Raising a lower bound with T1 and T2 operators, a few at a time: 6 electrons in 5 orbitals of the acetaldehyde enolate

The acetaldehyde enolate (C₂H₃O⁻, SMILES C=C[O-], with its heavy atoms numbered from the left). Bond lengths in Å: C1–C2 1.35; C2–O 1.26; C1–H5 1.08. We keep 6 electrons in 5 localized RHF/6-31G* orbitals, and freeze the other 18. Filled in the mean field: 1 = σ(C1–H5), 2 = π(C2–O), 3 = π(C1–C2). Empty: 4 = π*(C1–C2–O), 5 = σ*(C1–H5).

Let a_p and b_p remove an up and a down electron from orbital p, and E_pq = a_p†a_q + b_p†b_q. Then H = Σ h_pq E_pq + ½ Σ (pq|rs) (E_pq E_rs − δ_qr E_ps) is defined by these rounded integrals, with h_pq = h_qp and (pq|rs) = (qp|rs) = (rs|pq). Any others are set to zero. That can drop small repulsion integrals, apart from their mean field, which we add to h. With that and the rounding, this H is only a model of the active space. Energies are in millihartree.
h11 = −2315, h22 = −1799, h33 = −1881, h44 = −1542, h55 = −1434, h15 = −187, h23 = −62, h24 = 30, h34 = −85
(11|11) = 684, (11|22) = 212, (11|33) = 402, (11|44) = 324, (11|55) = 639, (22|22) = 651, (22|33) = 268, (22|44) = 412, (22|55) = 212, (33|33) = 464, (33|44) = 413, (33|55) = 412, (44|44) = 493, (44|55) = 334, (55|55) = 647
(13|13) = 25, (14|14) = 14, (15|15) = 155, (23|23) = 12, (24|24) = 87, (34|34) = 101, (35|35) = 17, (45|45) = 11
(11|23) = −19, (11|24) = −37, (11|34) = 95, (22|15) = 18, (22|23) = 2, (22|24) = 123, (22|34) = −74, (33|15) = 85, (33|24) = −56, (33|34) = 43, (44|15) = 64, (44|23) = 23, (44|24) = −31, (44|34) = −52, (55|15) = 3, (55|23) = −18, (55|24) = −40, (55|34) = 96
(12|13) = −5, (12|14) = −4, (12|35) = −3, (12|45) = −3, (13|14) = 18, (13|25) = −3, (13|35) = 17, (13|45) = 14, (14|25) = −2, (14|35) = 13, (14|45) = 11, (15|23) = −5, (15|24) = −14, (15|34) = 32, (23|24) = −17, (23|34) = −29, (24|34) = 2, (25|35) = −3, (25|45) = −2, (35|45) = 13

E₀ is the lowest energy of this finite-basis H for N↑ = 3 up and N↓ = 3 down electrons. Write u_p = a_p†a_p and d_p = b_p†b_p for the occupations. ⟨H⟩ is linear in the moments, the expectation values of normal-ordered products, which make up the reduced density matrices (RDMs). As H is real, we can take the state to be real, so that a product and its adjoint have the same moment. We also average every state over exchanging up and down, so that ⟨d1⟩ = ⟨u1⟩ and so on. Minimizing ⟨H⟩ over all values of the moments that meet a chosen set of necessary conditions is a semidefinite program, and gives a lower bound (the variational 2-RDM method, or bootstrap).

The N-representability conditions that we impose are:
- Sum rules: ⟨(N↑ − 3)X⟩ = ⟨(N↓ − 3)X⟩ = 0, where X is 1, a_p†a_q or b_p†b_q.
- The square O†O has ⟨O†O⟩ ≥ 0 for every real combination O of the operators in a chosen basis, so that their moment matrix ⟨A†B⟩ is positive semidefinite. It has a block for each way of changing N↑ and N↓, up to exchanging them: a†a (with b†b and 1), a†b, aa, ba, a†a†, a†b†, a and a†. Complete blocks give the P (pair), Q (hole pair) and G (particle–hole) conditions.

For a cubic operator O, the three-body terms cancel in the anticommutator {O†, O} = O†O + OO†, which we take as its square. So ⟨{O†, O}⟩ ≥ 0 is one more condition on the same moments (Erdahl). Cubic operators in the basis get blocks of their own, with entries ⟨{A†, B}⟩. The blocks are a†aa (with b†ba) and b†aa, which if complete give the T2 condition, and aaa and baa, which give T1. As in the T2′ condition, block a†aa can also take linear operators L′ and L″, through ⟨(O + L′)†(O + L′) + (O + L″)(O + L″)†⟩ ≥ 0.

This H is small enough to diagonalize, so we do that first. To make a trial state, we take the main kets of the exact lowest state, and optimize and round their amplitudes. This trial state, which we don't normalize, gives an upper bound. In its kets, pq creates the singlet pair a_p†b_q† + a_q†b_p†, and pp creates a_p†b_p†.
ψ = 1000|11 22 33⟩ − 120|11 22 44⟩ − 85|22 33 55⟩ − 75|11 33 44⟩ − 19|11 22 34⟩ + 15|13 22 45⟩ − 14|11 24 33⟩ − 11|11 23 44⟩ + 11|22 44 55⟩ + 10|15 24 33⟩ − 9|11 22 55⟩ − 7|15 22 34⟩ − 6|22 33 44⟩ + 6|33 44 55⟩ + 4|15 33 44⟩ + 3|14 25 33⟩ − 3|15 22 44⟩ − 2|11 23 55⟩ + 2|22 34 55⟩
Its energy is U ≈ −6771.598, and its correlation energy, counted from its first ket, is 35. The orbitals hold 1.98, 1.99, 1.97, 0.04 and 0.02 electrons. By the gap we mean U minus the lower bound, and by a gain or loss a rise or fall of the lower bound. We also use E₀ to judge our progress and decide when to stop.

We start with every linear and quadratic operator in the basis. The bound is then −6772.888.

At each step we look for single operators or small groups that would rule out the current minimizer, and shortlist them, mainly by cheap estimates that use ψ. We try each candidate by solving again, and keep the one that raises the bound most per operator. Those that we show or work through are picked afterwards: the winner, and a sample that favours large gains and violations. Choices are made before rounding, and ties or very near ties are broken arbitrarily. Gains, losses and computed bounds follow from the rounded gaps, so a very small gain or loss shows as zero. Moments, matrix entries, weights and other diagnostics are each rounded from unrounded values, so they can disagree in the last digits, or show as zero when small. Numbers are computed in floating point unless they are called proved. Proved bounds are rounded outwards, and the windows between them come from the printed numbers, as do percentages. By the minimizer we mean the optimal moments, taken near their analytic centre if they aren't unique.

In tables, O combines the new operators, and perhaps some already in the basis, so that its square has a negative average at the minimizer.

Steps 1 to 4, showing only what we keep:
step | gap | add | O | ⟨{O†, O}⟩ | in ψ | gain
1 | 1.290 | b1†a4a1, b1†a5a3, b3†a5a1, b3†a4a3 | b3†a4a3 − 0.9 b1†a4a1 − 0.5 b3†a5a1 − 0.4 b1†a5a3 | −0.0028 | 0.00044 | 0.495
2 | 0.795 | b5†a5a4 | b5†a5a4 − 0.7 b3†a5a1 | −0.00060 | 0.00011 | 0.158
3 | 0.637 | b5†a2a1 | b1†a4a1 + 0.24 b1†a5a3 + 0.02 b5†a2a1 | −0.00013 | 0.00025 | 0.058
4 | 0.579 | b5†a3a1 | b3†a5a1 − 0.015 b5†a3a1 + 0.01 b5†a2a1 | −0.000078 | 0.00014 | 0.064

The dual solution is a certificate: it writes ⟨H⟩ as the bound plus nonnegative terms, such as weighted squares. A term's slack is its value in ψ, so the slacks add up to the gap and show where the bound, or ψ, falls short. In a tight certificate, an operator's square can therefore have a large weight only if the operator nearly annihilates ψ. A certificate's split into squares isn't unique, so squares that we quote in different places can come from different splits.

Step 5. The gap is 0.515. We try 26 candidates, and show 9.
Slack in each block or other part of the certificate, leaving out any that rounds to zero: a†a 0.18, a†b 0.09, ba 0.05, a†a† 0.05, a†b† 0.06, b†aa 0.09.
add | O | ⟨{O†, O}⟩ | in ψ | gain
b4†b1a5 | b4†b1a5 | −0.00013 | 0.00034 | 0.005
b1†a5a1, b3†a4a1, b4†a4a1 | b1†a5a1 − 0.2 b3†a4a1 − 0.2 b4†a4a1 | −0.00023 | 0.000086 | 0.034
b1†a5a2, b2†a4a3, b3†a4a2 | b2†a4a3 − b3†a4a3 + 0.7 b3†a4a2 − 0.2 b1†a5a2 + 0.2 b1†a5a3 | −0.00086 | 0.00028 | 0.114
b2†a5a1 | b5†a5a4 − 0.8 b3†a5a1 + 0.6 b2†a5a1 | −0.00011 | 0.00011 | 0.020
b2†a4a3, b3†a4a2 | b3†a4a3 − 0.5 b2†a4a3 − 0.4 b3†a4a2 − 0.2 b1†a5a3 | −0.00036 | 0.00016 | 0.086
b3†a4a2 | b3†a4a3 − 0.2 b1†a5a3 − 0.1 b3†a4a2 | −0.00011 | 0.00011 | 0.052
b4†a5a1 | b4†a5a1 | −0.00023 | 0.00012 | 0.056
b4†a4a3 | b5†a5a4 − 0.6 b3†a4a3 + 0.3 b4†a4a3 + 0.18 b1†a5a3 + 0.01 b5†a2a1 | −0.00012 | 0.00010 | 0.021
b5a5a1, b4a5a3 | b5a5a1 + 0.2 b4a5a3 | −0.00016 | 0.000043 | 0.013
We keep b4†a5a1, which takes two electrons from σ(C1–H5) and σ*(C1–H5) and puts one into π*(C1–C2–O). Since b4†a5a1 takes an electron from the nearly empty σ*(C1–H5), and its adjoint puts an electron into the nearly full σ(C1–H5), both nearly annihilate ψ, and its square averages to only 0.0001 there. The new certificate has b4†a5a1 in the square of b4†a5a1 − 0.47 b3†a5a1 + 0.29 b3†a4a3 − 0.07 b1†a5a3 + …, with weight 282, and its cross terms with b4†a5a1 supply 266 of the coefficient 380 of ⟨d1a3†a4⟩ in ⟨H⟩.

Step 6. The gap is 0.459. We try 24 candidates.
Terms with most slack, taking at most one from each block: the square of a1†a5 + b1†b5 − 0.18 a2†a4 − 0.18 b2†b4 + … with weight 413 has 0.07; the square of b3†a4a3 − 0.82 b3†a5a1 − 0.82 b1†a4a1 + 0.41 b5†a5a4 + … with weight 235 has 0.06.
As a check, we then solve for each operator not yet in block b†aa, with these gains: b1†a2a1 → 0.006; b1†a3a1 → 0.028; b1†a5a1 → 0.000; b1†a3a2 → 0.000; b1†a4a2 → 0.000; b1†a5a2 → 0.007; b1†a4a3 → 0.000; b1†a5a4 → 0.015; b2†a2a1 → 0.000; b2†a3a1 → 0.000; b2†a4a1 → 0.000; b2†a5a1 → 0.024; b2†a3a2 → 0.005; b2†a4a2 → 0.017; b2†a5a2 → 0.000; b2†a4a3 → 0.021; b2†a5a3 → 0.000; b2†a5a4 → 0.000; b3†a2a1 → 0.000; b3†a3a1 → 0.000; b3†a4a1 → 0.000; b3†a3a2 → 0.009; b3†a4a2 → 0.053; b3†a5a2 → 0.000; b3†a5a3 → 0.000; b3†a5a4 → 0.000; b4†a2a1 → 0.000; b4†a3a1 → 0.000; b4†a4a1 → 0.000; b4†a3a2 → 0.031; b4†a4a2 → 0.009; b4†a5a2 → 0.000; b4†a4a3 → 0.044; b4†a5a3 → 0.000; b4†a5a4 → 0.000; b5†a4a1 → 0.033; b5†a5a1 → 0.000; b5†a3a2 → 0.000; b5†a4a2 → 0.000; b5†a5a2 → 0.006; b5†a4a3 → 0.000; b5†a5a3 → 0.030.
The best of these is also the best of our candidates. We keep b3†a4a2, which takes two electrons from π(C2–O) and π*(C1–C2–O) and puts one into π(C1–C2). Since b3†a4a2 puts an electron into the nearly full π(C1–C2), and its adjoint puts an electron into the nearly full π(C2–O), both nearly annihilate ψ, and its square averages to only 0.014 there. The new certificate has b3†a4a2 in the square of b3†a4a3 − 0.51 b3†a5a1 + 0.35 b4†a5a1 − 0.26 b1†a4a1 − 0.09 b3†a4a2 + …, with weight 396, and its cross terms with b3†a4a2 supply −19 of the coefficient −20 of ⟨a1†b2†b1a3⟩ in ⟨H⟩.

Step 7. The gap is 0.406. We try 22 candidates, and show 9.
The minimizer has ⟨u4d5⟩ = 0.0019 (0.0010 in ψ). For A = b4†a5a1 and B = b5†a4a1,
⟨{A†, A}⟩ = ⟨u4⟩ + ⟨u1u5⟩ − ⟨u1d4⟩ − ⟨u4d5⟩ = 0
⟨{A†, B}⟩ = −⟨a4†b4†b5a5⟩ = −0.0014, ⟨{B†, B}⟩ = ⟨u5⟩ + ⟨u1u4⟩ − ⟨u1d5⟩ − ⟨u4d5⟩ = 0.027
So O = A + 0.05B has ⟨{O†, O}⟩ = −0.000073, against 0.000031 in ψ.
Adding b5†a4a1 gains 0.034.
Other candidates:
add | O | ⟨{O†, O}⟩ | in ψ | gain
b4†b1a5 | b4†b1a5 | −0.000057 | 0.00034 | 0.002
b1†a3a1 | b4†a5a1 − 0.9 b1†a3a1 + 0.7 b3†a4a3 − 0.1 b1†a5a3 | −0.00026 | 0.00020 | 0.029
b2†a4a3 | b5†a5a4 − 0.6 b2†a4a3 − 0.5 b3†a5a1 − 0.4 b3†a4a2 | −0.00017 | 0.000085 | 0.028
b4†a3a2 | b3†a4a2 − 0.6 b3†a4a3 + 0.2 b1†a5a3 − 0.12 b4†a3a2 + 0.02 b5†a2a1 | −0.00035 | 0.00032 | 0.036
b4†a4a3 | b4†a5a1 + 0.3 b4†a4a3 + 0.3 b5†a5a4 | −0.000088 | 0.000084 | 0.031
b5†a5a3 | b4†a5a1 − 0.2 b5†a5a3 | −0.00010 | 0.000030 | 0.031
b5a5a1, b4a5a3 | b5a5a1 + 0.2 b4a5a3 | −0.00016 | 0.000043 | 0.019
b3a3a2, b4a4a2, b4a4a3 | b4a4a2 − 0.2 b4a4a3 + 0.12 b3a3a2 | −0.00026 | 0.00010 | 0.028
We keep b4†a3a2, which takes two electrons from π(C2–O) and π(C1–C2) and puts one into π*(C1–C2–O). To see why b3†a4a2 and b4†a3a2 go together, note that b3†a4a2|11 22 44⟩ = −b4†a3a2|11 22 33⟩. These kets have amplitudes −120 and 1000 in ψ, so they cancel in b3†a4a2 − 0.12 b4†a3a2. Its square averages to 0.00025 in ψ, against 0.014 for b3†a4a2 alone. The new certificate has b4†a3a2 in the square of b3†a4a2 + 0.62 b3†a5a1 + 0.36 b4†a5a1 − 0.12 b4†a3a2 + …, with weight 153, and its cross terms with b4†a3a2 supply 37 of the coefficient 202 of ⟨a3†b3†b4a4⟩ in ⟨H⟩.

Step 8. The gap is 0.370. We try 22 candidates, and show 12.
Slack by part: a†a 0.141, a†b 0.055, ba 0.023, a†a† 0.038, a†b† 0.045, b†aa 0.068.
(a) The minimizer has ⟨u4d5⟩ = 0.0017 (0.0010 in ψ). For A = b4†a5a1 and B = b5†a5a3,
⟨{A†, A}⟩ = ⟨u4⟩ + ⟨u1u5⟩ − ⟨u1d4⟩ − ⟨u4d5⟩ = 0
⟨{A†, B}⟩ = −⟨a1†b5†b4a3⟩ = 0.00039, ⟨{B†, B}⟩ = ⟨u5⟩ + ⟨u3u5⟩ − ⟨u3d5⟩ − ⟨u5d5⟩ = 0.0016
So O = A − 0.2B has ⟨{O†, O}⟩ = −0.000092, against 0.000030 in ψ.
Adding b5†a5a3 gains 0.043.
(b) The minimizer has ⟨u4d5⟩ = 0.0017 (0.0010 in ψ). For A = b4†a5a1 and B = b4†a4a3,
⟨{A†, A}⟩ = ⟨u4⟩ + ⟨u1u5⟩ − ⟨u1d4⟩ − ⟨u4d5⟩ = 0.000001
⟨{A†, B}⟩ = ⟨a1†a5†a4a3⟩ = −0.00024, ⟨{B†, B}⟩ = ⟨u4⟩ + ⟨u3u4⟩ − ⟨u3d4⟩ − ⟨u4d4⟩ = 0.0009
So O = A + 0.2B has ⟨{O†, O}⟩ = −0.000059, against 0.000063 in ψ.
Adding b4†a4a3 gains 0.043.
(c) The minimizer has ⟨u1a3†a4⟩ = −0.0169 (−0.0163 in ψ; coefficient 308 in ⟨H⟩, counting every term with this moment) and ⟨d1a1†a5⟩ = −0.0006 (0.0004 in ψ; coefficient 0 in ⟨H⟩). For A = b1†a3a1, B = b3†a4a3, C = b1†a4a1 and D = b1†a5a3,
⟨{A†, A}⟩ = ⟨u1⟩ + ⟨u1u3⟩ − ⟨u1d1⟩ − ⟨u1d3⟩ = 0.00019
⟨{A†, B}⟩ = ⟨a1†b3†b1a4⟩ = 0.00033, ⟨{B†, B}⟩ = ⟨u3⟩ + ⟨u3u4⟩ − ⟨u3d3⟩ − ⟨u3d4⟩ = 0.00072
⟨{A†, C}⟩ = ⟨u1a3†a4⟩ − ⟨d1a3†a4⟩ = −0.00033, ⟨{B†, C}⟩ = −⟨a1†b3†b1a3⟩ = −0.00086, ⟨{C†, C}⟩ = ⟨u1⟩ + ⟨u1u4⟩ − ⟨u1d1⟩ − ⟨u1d4⟩ = 0.00149
⟨{A†, D}⟩ = ⟨d1a1†a5⟩ − ⟨u3a1†a5⟩ = 0.00036, ⟨{B†, D}⟩ = −⟨a1†b4†b5a3⟩ = 0.00358, ⟨{C†, D}⟩ = ⟨a1†a4†a5a3⟩ = −0.00521, ⟨{D†, D}⟩ = ⟨u1⟩ − ⟨u1d3⟩ − ⟨u1d5⟩ + ⟨u3u5⟩ = 0.0215
So O = A − 0.9B + 0.6C + 0.3D has ⟨{O†, O}⟩ = −0.00041, against 0.00068 in ψ.
Adding b1†a3a1 gains 0.048.
Gains from other candidates: b4†b1a5 → 0.000; b1†a2a1 → 0.024; b1†a3a1 and b4†a4a3 → 0.071; b1†a5a2 → 0.005; b1†a5a4 → 0.012; b2†a5a1 → 0.039; b4†a4a2 → 0.024; b3a3a1 and b5a5a1 → 0.035; b5a5a1 and b4a5a3 → 0.034.
We keep b1†a3a1, which takes two electrons from σ(C1–H5) and π(C1–C2) and puts one into σ(C1–H5). The new certificate has b1†a3a1 in the square of b4†a5a1 + 0.89 b3†a4a2 + 0.79 b3†a4a3 − 0.48 b1†a3a1 − 0.32 b1†a4a1 + …, with weight 179, and its cross terms with b1†a3a1 supply 55 of the coefficient 308 of ⟨u1a3†a4⟩ in ⟨H⟩.

Step 9. The gap is 0.322. We try 21 candidates, and show 8.
Terms with most slack: the square of a1†a5 + b1†b5 + 0.16 a3†a4 − 0.17 + … with weight 439 has 0.06; the square of b3†a4a2 + 0.73 b1†a4a1 − 0.62 b3†a4a3 + 0.46 b3†a5a1 + … with weight 189 has 0.034; the square of a3†b3 − 0.98 a3†b4 + 0.96 a1†b1 + 0.24 a5†b5 + … with weight 119 has 0.030.
(a) The minimizer has ⟨u5⟩ = 0.0087 (0.0082 in ψ). For A = b5a5a1, B = b4a3a1 and C = b4a4a1,
⟨{A†, A}⟩ = 1 − ⟨u1⟩ − 2⟨u5⟩ + ⟨u1u5⟩ + ⟨u1d5⟩ + ⟨u5d5⟩ = −0.00002
⟨{A†, B}⟩ = ⟨a3†b4†b5a5⟩ = −0.00030, ⟨{B†, B}⟩ = 1 − ⟨u1⟩ − ⟨u3⟩ − ⟨u4⟩ + ⟨u1u3⟩ + ⟨u1d4⟩ + ⟨u3d4⟩ = 0.006
⟨{A†, C}⟩ = ⟨a4†b4†b5a5⟩ = 0.00160, ⟨{B†, C}⟩ = −⟨a3†a4⟩ + ⟨u1a3†a4⟩ + ⟨d4a3†a4⟩ = 0.0025, ⟨{C†, C}⟩ = 1 − ⟨u1⟩ − 2⟨u4⟩ + ⟨u1u4⟩ + ⟨u1d4⟩ + ⟨u4d4⟩ = 0.027
So O = A + 0.1B − 0.1C has ⟨{O†, O}⟩ = −0.00012, against 0.00012 in ψ.
Adding b4a3a1, b4a4a1 and b5a5a1 gains 0.020, and separately they gain 0.000, 0.000 and 0.000.
(b) The minimizer has ⟨u4d5⟩ = 0.0016 (0.0010 in ψ). For A = b4†a5a1 and B = b5†a4a1,
⟨{A†, A}⟩ = ⟨u4⟩ + ⟨u1u5⟩ − ⟨u1d4⟩ − ⟨u4d5⟩ = 0.000045
⟨{A†, B}⟩ = −⟨a4†b4†b5a5⟩ = −0.00160, ⟨{B†, B}⟩ = ⟨u5⟩ + ⟨u1u4⟩ − ⟨u1d5⟩ − ⟨u4d5⟩ = 0.027
So O = A + 0.06B has ⟨{O†, O}⟩ = −0.000050, against 0.000029 in ψ.
Adding b5†a4a1 gains 0.022.
(c) The minimizer has ⟨a2†a3⟩ = 0.00239 (0.00214 in ψ; coefficient −248 in ⟨H⟩) and ⟨u3d5⟩ = 0.00775 (0.00749 in ψ). For A = b3†a5a1, B = b2†a5a1 and C = b1†a4a1,
⟨{A†, A}⟩ = ⟨u3⟩ + ⟨u1u5⟩ − ⟨u1d3⟩ − ⟨u3d5⟩ = 0.00014
⟨{A†, B}⟩ = ⟨a2†a3⟩ − ⟨d1a2†a3⟩ − ⟨d5a2†a3⟩ = 0.00020, ⟨{B†, B}⟩ = ⟨u2⟩ + ⟨u1u5⟩ − ⟨u1d2⟩ − ⟨u2d5⟩ = 0.00015
⟨{A†, C}⟩ = −⟨a1†b5†b4a3⟩ = 0.00039, ⟨{B†, C}⟩ = −⟨a1†b5†b4a2⟩ = −0.00017, ⟨{C†, C}⟩ = ⟨u1⟩ + ⟨u1u4⟩ − ⟨u1d1⟩ − ⟨u1d4⟩ = 0.0014
So O = A − 0.8B − 0.3C has ⟨{O†, O}⟩ = −0.00027, against 0.00010 in ψ.
Adding b2†a5a1 gains 0.035.
Gains from other candidates: b1†a2a1 → 0.025; b1†a5a2 → 0.005; b2†a3a2 → 0.007; b4†a4a3 → 0.023; b5a5a1 → 0.000.
We keep b2†a5a1, which takes two electrons from σ(C1–H5) and σ*(C1–H5) and puts one into π(C2–O).

Step 10. The gap is 0.287. We try 19 candidates, and show 7.
The minimizer has ⟨u4d5⟩ = 0.0016 (0.0010 in ψ). For A = b4†a5a1, B = b1†a3a1 and C = b1†a2a1,
⟨{A†, A}⟩ = ⟨u4⟩ + ⟨u1u5⟩ − ⟨u1d4⟩ − ⟨u4d5⟩ = 0.00004
⟨{A†, B}⟩ = −⟨a1†b5†b3a4⟩ = 0.00009, ⟨{B†, B}⟩ = ⟨u1⟩ + ⟨u1u3⟩ − ⟨u1d1⟩ − ⟨u1d3⟩ = 0.00036
⟨{A†, C}⟩ = −⟨a1†b5†b2a4⟩ = −0.00012, ⟨{B†, C}⟩ = ⟨u1a2†a3⟩ − ⟨d1a2†a3⟩ = 0.00032, ⟨{C†, C}⟩ = ⟨u1⟩ + ⟨u1u2⟩ − ⟨u1d1⟩ − ⟨u1d2⟩ = 0.00063
So O = A − 0.5B + 0.4C has ⟨{O†, O}⟩ = −0.000083, against 0.000083 in ψ.
Adding b1†a2a1 gains 0.019.
Other candidates:
add | O | ⟨{O†, O}⟩ | in ψ | gain
b2†a4a2 | b2†a4a2 − b5†a5a4 + 0.9 b3†a4a3 + 0.8 b1†a4a1 | −0.00016 | 0.000026 | 0.002
b4†a4a2 | b3†a4a2 + 0.3 b4†a4a2 − 0.3 b5†a5a4 − 0.115 b4†a3a2 + 0.014 b5†a2a1 | −0.000042 | 0.000064 | 0.011
b4†a4a3 | b4†a5a1 + 0.3 b4†a4a3 + 0.2 b5†a5a4 − 0.005 b4†a3a2 | −0.000053 | 0.000055 | 0.029
b4†a4a3, b5†a5a3 | b4†a5a1 + 0.2 b4†a4a3 − 0.2 b5†a5a3 | −0.000087 | 0.000028 | 0.049
b5†a5a3 | b4†a5a1 − 0.3 b5†a5a3 | −0.000062 | 0.000018 | 0.020
b3a3a1, b5a5a1 | b5a5a1 + 0.01 b3a3a1 | −0.00012 | 0.000043 | 0.009
We keep b4†a4a3, which takes two electrons from π(C1–C2) and π*(C1–C2–O) and puts one into π*(C1–C2–O).

Step 11. The gap is 0.258. We try 18 candidates, and show 11.
(a) The minimizer has ⟨u5⟩ = 0.0087 (0.0082 in ψ). For A = b5a5a1, B = b3a4a1 and C = b3a3a1,
⟨{A†, A}⟩ = 1 − ⟨u1⟩ − 2⟨u5⟩ + ⟨u1u5⟩ + ⟨u1d5⟩ + ⟨u5d5⟩ = −0.00008
⟨{A†, B}⟩ = ⟨a3†b4†b5a5⟩ = −0.0003, ⟨{B†, B}⟩ = 1 − ⟨u1⟩ − ⟨u3⟩ − ⟨u4⟩ + ⟨u1u4⟩ + ⟨u1d3⟩ + ⟨u3d4⟩ = 0.007
⟨{A†, C}⟩ = ⟨a3†b3†b5a5⟩ = −0.009, ⟨{B†, C}⟩ = −⟨a3†a4⟩ + ⟨u1a3†a4⟩ + ⟨d3a3†a4⟩ = −0.02, ⟨{C†, C}⟩ = 1 − ⟨u1⟩ − 2⟨u3⟩ + ⟨u1u3⟩ + ⟨u1d3⟩ + ⟨u3d3⟩ = 0.98
So O = A + 0.1B + 0.01C has ⟨{O†, O}⟩ = −0.00019, against 0.00011 in ψ.
Adding b3a3a1, b3a4a1 and b5a5a1 gains 0.030, and separately they gain 0.000, 0.000 and 0.003.
(b) The minimizer has ⟨u4d5⟩ = 0.0016 (0.0010 in ψ). For A = b4†a5a1, B = b1†a3a1, C = b5†a5a3 and D = b4†a4a3,
⟨{A†, A}⟩ = ⟨u4⟩ + ⟨u1u5⟩ − ⟨u1d4⟩ − ⟨u4d5⟩ = 0.000083
⟨{A†, B}⟩ = −⟨a1†b5†b3a4⟩ = 0.000108, ⟨{B†, B}⟩ = ⟨u1⟩ + ⟨u1u3⟩ − ⟨u1d1⟩ − ⟨u1d3⟩ = 0.00023
⟨{A†, C}⟩ = −⟨a1†b5†b4a3⟩ = 0.000364, ⟨{B†, C}⟩ = ⟨a1†b5†b1a5⟩ = 0.00048, ⟨{C†, C}⟩ = ⟨u5⟩ + ⟨u3u5⟩ − ⟨u3d5⟩ − ⟨u5d5⟩ = 0.00140
⟨{A†, D}⟩ = ⟨a1†a5†a4a3⟩ = −0.00022, ⟨{B†, D}⟩ = ⟨a1†b4†b1a4⟩ = −0.00032, ⟨{C†, D}⟩ = −⟨a4†b5†b4a5⟩ = −0.00035, ⟨{D†, D}⟩ = ⟨u4⟩ + ⟨u3u4⟩ − ⟨u3d4⟩ − ⟨u4d4⟩ = 0.00090
So O = A + 0.6B − 0.4C + 0.3D has ⟨{O†, O}⟩ = −0.000084, against 0.000060 in ψ.
Adding b5†a5a3 gains 0.020.
Gains from other candidates: b1†a2a1 → 0.013; b1†a5a1 and b3†a4a1 → 0.011; b1†a5a1, b3†a4a1 and b4†a4a1 → 0.023; b1†a5a2 → 0.002; b1†a5a4 → 0.004; b2†a3a2 → 0.000; b2†a4a2 → 0.002; b4a4a1 and b5a5a1 → 0.015; b5a5a1 → 0.003.
We keep b5†a5a3, which takes two electrons from π(C1–C2) and σ*(C1–H5) and puts one into σ*(C1–H5).

Step 12. The gap is 0.238. We try 16 candidates, and show 7.
add | O | ⟨{O†, O}⟩ | in ψ | gain
b1†a2a1 | b1†a3a1 − 0.4 b1†a2a1 − 0.3 b5†a5a3 | −0.000088 | 0.000067 | 0.013
b1†a5a1, b3†a4a1 | b1†a5a1 − 0.16 b3†a4a1 | −0.00015 | 0.000032 | 0.014
b1†a5a1, b3†a4a1, b4†a4a1 | b1†a5a1 − 0.2 b3†a4a1 − 0.1 b4†a4a1 | −0.00016 | 0.000074 | 0.022
b2†a4a2 | b3†a4a3 + 0.9 b2†a4a2 − 0.4 b5†a5a4 − 0.18 b1†a5a3 − 0.01 b5†a2a1 | −0.000055 | 0.000071 | 0.002
b3†a3a2 | b1†a3a1 + 0.8 b3†a4a2 − 0.4 b3†a3a2 − 0.3 b5†a5a3 − 0.09 b4†a3a2 + 0.014 b5†a2a1 | −0.000074 | 0.000057 | 0.008
b4a3a1, b4a4a1, b5a5a1 | b5a5a1 + 0.1 b4a3a1 − 0.06 b4a4a1 | −0.00016 | 0.000093 | 0.019
b4a4a1, b5a5a1 | b5a5a1 − 0.06 b4a4a1 | −0.00013 | 0.000027 | 0.009
We keep b1†a2a1, which takes two electrons from σ(C1–H5) and π(C2–O) and puts one into σ(C1–H5).

Step 13. The gap is 0.225. We try 16 candidates, and show 7.
Slack by part: a†a 0.112, a†b 0.022, ba 0.015, a†a† 0.015, a†b† 0.022, b†aa 0.039.
(a) The minimizer has ⟨u5⟩ = 0.0087 (0.0082 in ψ). For A = b5a5a1, B = b4a3a1 and C = b4a4a1,
⟨{A†, A}⟩ = 1 − ⟨u1⟩ − 2⟨u5⟩ + ⟨u1u5⟩ + ⟨u1d5⟩ + ⟨u5d5⟩ = 0.00000
⟨{A†, B}⟩ = ⟨a3†b4†b5a5⟩ = −0.00032, ⟨{B†, B}⟩ = 1 − ⟨u1⟩ − ⟨u3⟩ − ⟨u4⟩ + ⟨u1u3⟩ + ⟨u1d4⟩ + ⟨u3d4⟩ = 0.006
⟨{A†, C}⟩ = ⟨a4†b4†b5a5⟩ = 0.0015, ⟨{B†, C}⟩ = −⟨a3†a4⟩ + ⟨u1a3†a4⟩ + ⟨d4a3†a4⟩ = 0.002, ⟨{C†, C}⟩ = 1 − ⟨u1⟩ − 2⟨u4⟩ + ⟨u1u4⟩ + ⟨u1d4⟩ + ⟨u4d4⟩ = 0.027
So O = A + 0.1B − 0.06C has ⟨{O†, O}⟩ = −0.00011, against 0.000093 in ψ.
Adding b4a3a1, b4a4a1 and b5a5a1 gains 0.011, though none of them helps alone.
(b) The minimizer has ⟨d3a3†a4⟩ = −0.0193 (−0.0187 in ψ; coefficient 172 in ⟨H⟩). For A = b1†a2a1, B = b3†a3a2, C = b4†a4a3 and D = b3†a4a2,
⟨{A†, A}⟩ = ⟨u1⟩ + ⟨u1u2⟩ − ⟨u1d1⟩ − ⟨u1d2⟩ = 0.000670
⟨{A†, B}⟩ = ⟨a1†b3†b1a3⟩ = 0.000723, ⟨{B†, B}⟩ = ⟨u3⟩ + ⟨u2u3⟩ − ⟨u2d3⟩ − ⟨u3d3⟩ = 0.001170
⟨{A†, C}⟩ = 0, ⟨{B†, C}⟩ = ⟨a2†b4†b3a4⟩ = 0.00004, ⟨{C†, C}⟩ = ⟨u4⟩ + ⟨u3u4⟩ − ⟨u3d4⟩ − ⟨u4d4⟩ = 0.00083
⟨{A†, D}⟩ = ⟨a1†b3†b1a4⟩ = 0.00004, ⟨{B†, D}⟩ = ⟨u2a3†a4⟩ − ⟨d3a3†a4⟩ = 0.00243, ⟨{C†, D}⟩ = −⟨a2†b4†b3a3⟩ = 0.00164, ⟨{D†, D}⟩ = ⟨u3⟩ + ⟨u2u4⟩ − ⟨u2d3⟩ − ⟨u3d4⟩ = 0.0143
So O = A − B − 0.3C + 0.2D has ⟨{O†, O}⟩ = −0.000088, against 0.00023 in ψ.
Adding b3†a3a2 gains 0.018.
Gains from other candidates: b1†a5a2 → 0.006; b1†a5a4 → 0.009; b4†a4a2 → 0.006; b5†a4a1 → 0.012; b3a3a1 and b5a5a1 → 0.006.
We keep b3†a3a2, which takes two electrons from π(C2–O) and π(C1–C2) and puts one into π(C1–C2). The new certificate has b3†a3a2 in the square of b3†a4a2 − 0.91 b3†a3a2 + 0.72 b1†a2a1 + 0.37 b1†a3a1 + …, with weight 154.

Step 14. The gap is 0.207. We try 17 candidates, and show 6.
Terms with most slack: the square of a1†a5 + b1†b5 + 0.29 a3†a4 + 0.29 b3†b4 + … with weight 363 has 0.06; the square of b3†a5a1 − 0.74 b3†a4a3 − 0.71 b4†a5a1 + 0.66 b1†a4a1 + … with weight 197 has 0.020; the square of b5a5 + 0.09 b1a1 + 0.07 b4a3 + 0.07 b3a4 + … with weight 201 has 0.015.
add | O | ⟨{O†, O}⟩ | in ψ | gain
b1†a5a1, b3†a4a1 | b1†a5a1 − 0.15 b3†a4a1 | −0.000088 | 0.000027 | 0.005
b1†a5a2 | (no short one found with round coefficients and a sizeable violation) | – | – | 0.017
b5†a5a2 | b1†a2a1 − 0.9 b3†a3a2 − 0.5 b4†a5a1 − 0.5 b4†a4a3 − 0.3 b5†a5a2 + 0.2 b3†a4a2 | −0.000073 | 0.00011 | 0.016
b2a2a1, b4a4a1, b5a5a1 | b5a5a1 − 0.1 b4a4a1 − 0.01 b2a2a1 | −0.00012 | 0.000024 | 0.013
b4a3a1, b4a4a1, b5a5a1 | b5a5a1 + 0.1 b4a3a1 − 0.06 b4a4a1 | −0.00012 | 0.000093 | 0.013
b4a4a1, b5a5a1 | b5a5a1 − 0.06 b4a4a1 | −0.00010 | 0.000027 | 0.007
We keep b1†a5a2, which takes two electrons from π(C2–O) and σ*(C1–H5) and puts one into σ(C1–H5).

Step 15. The gap is 0.190. We try 14 candidates, and show 4.
add | O | ⟨{O†, O}⟩ | in ψ | gain
b1†a5a1, b3†a4a1 | b1†a5a1 − 0.15 b3†a4a1 | −0.000043 | 0.000027 | 0.001
b5†a4a1 | (no short one found with round coefficients and a sizeable violation) | – | – | 0.011
b2a2a1, b4a4a1, b5a5a1 | b5a5a1 − 0.1 b4a4a1 − 0.01 b2a2a1 | −0.00011 | 0.000024 | 0.012
b4a4a1, b5a5a1 | b5a5a1 − 0.06 b4a4a1 | −0.000084 | 0.000027 | 0.005
We keep b5†a4a1, which takes two electrons from σ(C1–H5) and π*(C1–C2–O) and puts one into σ*(C1–H5).

Step 16. The gap is 0.179. We try 13 candidates.
As a check, we then solve for each operator not yet in block b†aa, with these gains: b1†a5a1 → 0.000; b1†a3a2 → 0.000; b1†a4a2 → 0.000; b1†a4a3 → 0.000; b1†a5a4 → 0.010; b2†a2a1 → 0.000; b2†a3a1 → 0.000; b2†a4a1 → 0.000; b2†a3a2 → 0.001; b2†a4a2 → 0.004; b2†a5a2 → 0.000; b2†a4a3 → 0.007; b2†a5a3 → 0.000; b2†a5a4 → 0.000; b3†a2a1 → 0.000; b3†a3a1 → 0.000; b3†a4a1 → 0.000; b3†a5a2 → 0.000; b3†a5a3 → 0.000; b3†a5a4 → 0.000; b4†a2a1 → 0.000; b4†a3a1 → 0.000; b4†a4a1 → 0.000; b4†a4a2 → 0.005; b4†a5a2 → 0.000; b4†a5a3 → 0.000; b4†a5a4 → 0.000; b5†a5a1 → 0.000; b5†a3a2 → 0.000; b5†a4a2 → 0.000; b5†a5a2 → 0.010; b5†a4a3 → 0.000.
The best of these is also the best of our candidates. We keep b1†a5a4, which takes two electrons from π*(C1–C2–O) and σ*(C1–H5) and puts one into σ(C1–H5).

Step 17. The gap is 0.169. We try 13 candidates, and show 7.
add | O | ⟨{O†, O}⟩ | in ψ | gain
b4†a4a2 | (no short one found with round coefficients and a sizeable violation) | – | – | 0.010
b2a2a1, b4a4a1, b5a5a1 | b5a5a1 − 0.1 b4a4a1 − 0.01 b2a2a1 | −0.00012 | 0.000024 | 0.017
b3a3a1, b5a5a1 | b5a5a1 + 0.01 b3a3a1 | −0.000088 | 0.000043 | 0.009
b4a4a1, b1a5a1, b5a5a1 | b5a5a1 − 0.2 b1a5a1 − 0.06 b4a4a1 | −0.00010 | 0.000031 | 0.011
b4a4a1, b5a5a1 | b5a5a1 − 0.06 b4a4a1 | −0.000090 | 0.000027 | 0.009
b5a5a1, b5a4a3 | b5a5a1 + 0.3 b5a4a3 | −0.000062 | 0.000040 | 0.006
b5a5a1, b4a5a3 | b5a5a1 + 0.2 b4a5a3 | −0.000081 | 0.000043 | 0.009
We keep b4†a4a2, which takes two electrons from π(C2–O) and π*(C1–C2–O) and puts one into π*(C1–C2–O).

Step 18. The gap is 0.159. We try 13 candidates, and show 8.
Slack by part: a†a 0.094, a†b 0.005, ba 0.006, a†a† 0.003, a†b† 0.015, b†aa 0.036.
add | O | ⟨{O†, O}⟩ | in ψ | gain
b1†a5a1, b2†a4a1, b3†a4a1 | b1†a5a1 − 0.14 b3†a4a1 + 0.04 b2†a4a1 | −0.000092 | 0.000017 | 0.008
b1†a5a1, b3†a4a1 | b1†a5a1 − 0.14 b3†a4a1 | −0.000072 | 0.000025 | 0.004
b1†a5a1, b3†a4a1, b4†a4a1 | b1†a5a1 − 0.15 b3†a4a1 − 0.1 b4†a4a1 | −0.000093 | 0.000028 | 0.007
b2†a4a3 | (no short one found with round coefficients and a sizeable violation) | – | – | 0.006
b2a2a1, b4a4a1, b5a5a1 | b5a5a1 − 0.1 b4a4a1 − 0.01 b2a2a1 | −0.00010 | 0.000024 | 0.015
b4a4a1, b1a5a1, b5a5a1 | b5a5a1 − 0.2 b1a5a1 − 0.06 b4a4a1 | −0.000093 | 0.000031 | 0.010
b4a4a1, b5a5a1 | b5a5a1 − 0.06 b4a4a1 | −0.000080 | 0.000027 | 0.008
b5a5a1, b4a5a3 | b5a5a1 + 0.2 b4a5a3 | −0.000068 | 0.000043 | 0.007
We keep b2†a4a3, which takes two electrons from π(C1–C2) and π*(C1–C2–O) and puts one into π(C2–O). Note that b2†a4a3|11 33 44⟩ = b4†a3a2|11 22 33⟩. These kets have amplitudes −75 and 1000 in ψ, so they cancel in b2†a4a3 + 0.075 b4†a3a2. Its square averages to 0.00034 in ψ, against 0.0058 for b2†a4a3 alone. The new certificate has b2†a4a3 in the square of b1†a4a1 − 0.71 b3†a4a3 + 0.62 b3†a5a1 + 0.31 b2†a4a3 + 0.28 b4†a4a3 + …, with weight 241, and its cross terms with b2†a4a3 supply 42 of the coefficient 120 of ⟨a2†a4⟩ in ⟨H⟩.

Step 19. The gap is 0.153. We try 12 candidates, and show 8.
(a) The minimizer has ⟨u1d5⟩ = 0.00100 (0.00077 in ψ). For A = b1†a5a1, B = b3†a4a1 and C = b4†a4a1,
⟨{A†, A}⟩ = ⟨u1⟩ + ⟨u1u5⟩ − ⟨u1d1⟩ − ⟨u1d5⟩ = 0.00035
⟨{A†, B}⟩ = −⟨a1†b4†b5a3⟩ = 0.00299, ⟨{B†, B}⟩ = ⟨u3⟩ + ⟨u1u4⟩ − ⟨u1d3⟩ − ⟨u3d4⟩ = 0.0214
⟨{A†, C}⟩ = −⟨a1†b4†b5a4⟩ = −0.00016, ⟨{B†, C}⟩ = ⟨a3†a4⟩ − ⟨d1a3†a4⟩ − ⟨d4a3†a4⟩ = −0.0024, ⟨{C†, C}⟩ = ⟨u4⟩ + ⟨u1u4⟩ − ⟨u1d4⟩ − ⟨u4d4⟩ = 0.002
So O = A − 0.15B − 0.1C has ⟨{O†, O}⟩ = −0.000086, against 0.000028 in ψ.
Adding b1†a5a1, b3†a4a1 and b4†a4a1 gains 0.007, though none of them helps alone.
(b) The minimizer has ⟨u5⟩ = 0.0085 (0.0082 in ψ) and ⟨a1†a5⟩ = −0.0006 (0.0003 in ψ; coefficient −748 in ⟨H⟩). For A = b5a5a1, B = b1a5a1, C = b4a5a3 and D = b3a5a3,
⟨{A†, A}⟩ = 1 − ⟨u1⟩ − 2⟨u5⟩ + ⟨u1u5⟩ + ⟨u1d5⟩ + ⟨u5d5⟩ = 0.000023
⟨{A†, B}⟩ = −⟨a1†a5⟩ + ⟨d1a1†a5⟩ + ⟨d5a1†a5⟩ = 0.00006, ⟨{B†, B}⟩ = 1 − 2⟨u1⟩ − ⟨u5⟩ + ⟨u1u5⟩ + ⟨u1d1⟩ + ⟨u1d5⟩ = 0.0003
⟨{A†, C}⟩ = ⟨a1†b5†b4a3⟩ = −0.00039, ⟨{B†, C}⟩ = ⟨a1†b1†b4a3⟩ = −0.00010, ⟨{C†, C}⟩ = 1 − ⟨u3⟩ − ⟨u4⟩ − ⟨u5⟩ + ⟨u3u5⟩ + ⟨u3d4⟩ + ⟨u4d5⟩ = 0.0016
⟨{A†, D}⟩ = ⟨a1†b5†b3a3⟩ = 0.00001, ⟨{B†, D}⟩ = ⟨a1†b1†b3a3⟩ = 0.0015, ⟨{C†, D}⟩ = −⟨a3†a4⟩ + ⟨d3a3†a4⟩ + ⟨d5a3†a4⟩ = −0.0025, ⟨{D†, D}⟩ = 1 − 2⟨u3⟩ − ⟨u5⟩ + ⟨u3u5⟩ + ⟨u3d3⟩ + ⟨u3d5⟩ = 0.021
So O = A − 0.3B + 0.3C + 0.06D has ⟨{O†, O}⟩ = −0.00013, against 0.000021 in ψ.
Adding b1a5a1, b5a5a1, b3a5a3 and b4a5a3 gains 0.023.
Gains from other candidates: b1†a5a1 and b3†a4a1 → 0.005; b2†a4a2 → 0.001; b5†a5a2 → 0.004; b4a4a1 and b5a5a1 → 0.007; b4a4a1, b5a5a1 and b4a5a3 → 0.011; b5a5a1 and b4a5a3 → 0.007.
We keep b1a5a1, b5a5a1, b3a5a3 and b4a5a3.

Step 20. The gap is 0.130. We try 17 candidates, and show 1.
Terms with most slack: the square of a1†a5 + b1†b5 + 0.37 a3†a4 + 0.37 b3†b4 + … with weight 313 has 0.053.
add | O | ⟨{O†, O}⟩ | in ψ | gain
b3a5a4, b4a5a4 | (no short one found with round coefficients and a sizeable violation) | – | – | 0.007
We keep b3a5a4 and b4a5a4.

With 27 operators added, the bound is −6771.721 and the gap is 0.123. We stop here to keep the program small.

Gains from completing one block: a†aa → 0.094; b†aa → 0.038; aaa → 0.000; baa → 0.011.
Completing every cubic block would leave a gap of 0.029.

To see which of the first 18 choices still matter, we take each out of the final basis in turn:
operators | gain when added | loss if removed now
b1†a4a1, b1†a5a3, b3†a5a1, b3†a4a3 | 0.495 | 0.353
b5†a5a4 | 0.158 | 0.029
b5†a2a1 | 0.058 | 0.020
b5†a3a1 | 0.064 | 0.066
b4†a5a1 | 0.056 | 0.034
b3†a4a2 | 0.053 | 0.029
b4†a3a2 | 0.036 | 0.019
b1†a3a1 | 0.048 | 0.007
b2†a5a1 | 0.035 | 0.012
b4†a4a3 | 0.029 | 0.016
b5†a5a3 | 0.020 | 0.017
b1†a2a1 | 0.013 | 0.016
b3†a3a2 | 0.018 | 0.018
b1†a5a2 | 0.017 | 0.015
b5†a4a1 | 0.011 | 0.019
b1†a5a4 | 0.010 | 0.014
b4†a4a2 | 0.010 | 0.007
b2†a4a3 | 0.006 | 0.009

The sum-of-squares certificate for the conditions that we chose, rounded to rational numbers and verified in exact arithmetic, proves E₀ ≥ −6771.721. These are some of its main squares:
weight | operator | slack
617 | a1†b1† + 0.18 a3†b3† + 0.09 a5†b5† + 0.04 a3†b4† + … | 0.005
452 | a1†a5 + 0.89 b1†b5 + 0.13 d3 − 0.28 + … | 0.043
455 | b3†a5a1 + 0.46 b1†a4a1 − 0.38 b3†a4a3 + 0.21 b4†a4a3 + … | 0.006
346 | b3†a4a3 + 0.52 b4†a5a1 + 0.35 b4†a4a3 + 0.22 b2†a5a1 + … | 0.002
324 | b3†a4a2 − 0.51 b3†a3a2 + 0.4 b1†a2a1 + 0.35 b4†a5a1 + … | 0.003
144 | b2†a4a3 + 0.7 b2†a5a1 + 0.59 b1†a4a1 + 0.3 b4†a5a1 + … | 0.003
Note that a1†b1†|22 33 55⟩ = a5†b5†|11 22 33⟩. These kets have amplitudes −85 and 1000 in ψ, so they cancel in a1†b1† + 0.085 a5†b5†. Its square averages to 0.000041 in ψ, against 0.0072 for a1†b1† alone.

With the trial state, we have proved −6771.721 ≤ E₀ ≤ −6771.597, a window of 0.124, or 0.35% of ψ's correlation energy. Our earlier diagonalization gave E₀ ≈ −6771.620, so the lower bound is off by 0.101 and the upper by 0.023.